Chiral Rabi model with a cross-Kerr term: which of two sectors lies lower

A doublet (σz = ±1, σ₊ = σ₋† = |↑⟩⟨↓|) couples to untruncated oscillators a and b. In units of a's quantum,
H = a†a + b†b + 1.5σz + 0.1a†a b†b + 1.5(aσ₊ + a†σ₋) + 1.5(b†σ₊ + bσ₋).
E₁ is the lowest energy among the states that H connects to |0,0,↓⟩ (no quanta in a, none in b), and E₂ the same for |1,0,↑⟩. Enclose E₂ − E₁.

Bounds, which may include a small safety margin, are rounded outwards (lower ones down, upper ones up), and pivots are rounded down. Gaps come from the printed numbers.

First sector. aσ₊ annihilates |0,0,↓⟩, and b†σ₊ and a†σ₋ alternately generate |0,0,↓⟩, |0,1,↑⟩, |1,1,↓⟩, |1,2,↑⟩, |2,2,↓⟩, …. In this chain d(n) = ⟨n|H|n⟩ and β(n) = ⟨n−1|H|n⟩², counting sites from 0.
|j,j,↓⟩: d(2j) = j + j − 1.5 + 0.1j² = 0.1j² + 2j − 1.5, β(2j) = 2.25j.
|j,j+1,↑⟩: d(2j+1) = j + (j+1) + 1.5 + 0.1j(j+1) = 0.1j² + 2.1j + 2.5, β(2j+1) = 2.25(j+1).
Thus d = −1.5, 2.5, 0.6, 4.7, 2.9, 7.1, 5.4, 9.7, … and β = 0, 2.25, 2.25, 4.5, 4.5, 6.75, 6.75, 9, ….

Second sector. bσ₋ annihilates |1,0,↑⟩, and a†σ₋ and b†σ₊ alternately generate |1,0,↑⟩, |2,0,↓⟩, |2,1,↑⟩, |3,1,↓⟩, |3,2,↑⟩, ….
|j+1,j,↑⟩: d(2j) = (j+1) + j + 1.5 + 0.1j(j+1) = 0.1j² + 2.1j + 2.5, β(2j) = 2.25j.
|j+2,j,↓⟩: d(2j+1) = (j+2) + j − 1.5 + 0.1j(j+2) = 0.1j² + 2.2j + 0.5, β(2j+1) = 2.25(j+2).
Thus d = 2.5, 0.5, 4.7, 2.8, 7.1, 5.3, 9.7, 8, … and β = 0, 4.5, 2.25, 6.75, 4.5, 9, 6.75, 11.25, ….

In the first sector, ψ = (50, −21, 15, −5) has Σψ² = 3191 and Σdψ² = −3750 + 1102.5 + 135 + 117.5 = −2395, and the links subtract 2(1050√2.25 + 315√2.25 + 75√4.5) ≥ 4413.1, so ⟨H⟩ ≤ (−2395 − 4413.1)/3191 ≤ −2.133. For any weight q > 0, a link can lower the energy by at most qψ(n)² + (β/q)ψ(n−1)², by a completed square. So H ≥ diag R, with R(n) = d(n) − q(n) − β(n+1)/q(n+1) and q(0) = 0. In the second sector, q(2j) = 2.5j and q(2j+1) = 1.25(j+2) give
R(2j) = 0.1j² + 2.1j + 2.5 − 2.5j − 1.8 = 0.1j² − 0.4j + 0.7,
R(2j+1) = 0.1j² + 2.2j + 0.5 − 1.25(j+2) − 0.9 = 0.1j² + 0.95j − 2.9.
Beyond site 4, R(n) ≥ R(5) = −0.6 ≥ x = −1.264, so there the pivots of H − x, eliminated inwards by p(n) = d(n) − x − β(n+1)/p(n+1), are at least q(n). From q(5) = 5, rounding down:
p(4): 8.364 − 9/5 → 6.564
p(3): 4.064 − 4.5/6.564 → 3.378
p(2): 5.964 − 6.75/3.378 → 3.965
p(1): 1.764 − 2.25/3.965 → 1.196
p(0): 3.764 − 4.5/1.196 → 0.001
All are positive, so E₂ ≥ −1.264 > −2.133 ≥ E₁.

Conversely, for E₂, ψ = (28, −50, 19, −14, 3) has Σψ² = 3850 and Σdψ² = 1960 + 1250 + 1696.7 + 548.8 + 63.9 = 5519.4, and the links subtract 2(1400√4.5 + 950√2.25 + 266√6.75 + 42√4.5) ≥ 10350, so ⟨H⟩ ≤ (5519.4 − 10350)/3850 ≤ −1.254. For E₁, q(2j) = 2j and q(2j+1) = 2.5(j+1) give
R(2j) = 0.1j² + 2j − 1.5 − 2j − 0.9 = 0.1j² − 2.4,
R(2j+1) = 0.1j² + 2.1j + 2.5 − 2.5(j+1) − 1.125 = 0.1j² − 0.4j − 1.125.
Beyond site 3, R(n) ≥ R(4) = −2 ≥ x = −2.145, and from q(4) = 4:
p(3): 6.845 − 4.5/4 → 5.72
p(2): 2.745 − 4.5/5.72 → 1.958
p(1): 4.645 − 2.25/1.958 → 3.495
p(0): 0.645 − 2.25/3.495 → 0.001
Hence 0.869 ≤ E₂ − E₁ ≤ −1.254 + 2.145 = 0.891.

With more digits, and the two gaps' sum relative to the splitting of about 0.881:
last site kept | E₁ | E₂ | both gaps/splitting | decided | time
1 | [−2.30, −1.99] | [−1.85, −0.84] | 1.5 | yes | 7 ms
2 | [−2.154, −2.097] | [−1.85, −1.12] | 0.89 | yes | 8 ms
4 | [−2.1435, −2.1414] | [−1.2633, −1.2556] | 0.011 | yes | 6 ms
5 | [−2.14329, −2.14300] | [−1.2622, −1.2610] | 0.0017 | yes | 6 ms
7 | [−2.1432491, −2.1432458] | [−1.261831, −1.261817] | 2.0e-5 | yes | 8 ms
So 0.881414 ≤ E₂ − E₁ ≤ 0.881433 from the last row, against 2 without the coupling. The last row's upper states have ⟨a†a⟩ ≈ 0.0992, ⟨b†b⟩ ≈ 0.251 and ⟨σz⟩ ≈ −0.697, against ⟨a†a⟩ ≈ 1.86, ⟨b†b⟩ ≈ 0.158 and ⟨σz⟩ ≈ −0.397 (uncertified).

With the couplings scaled by λ:
λ | E₂ − E₁
0.25 | [1.87, 1.88]
0.5 | [1.57, 1.58]
0.75 | [1.21, 1.22]
1 | [0.881, 0.882]
1.25 | [0.601, 0.602]
1.5 | [0.400, 0.401]
2 | [0.192, 0.193]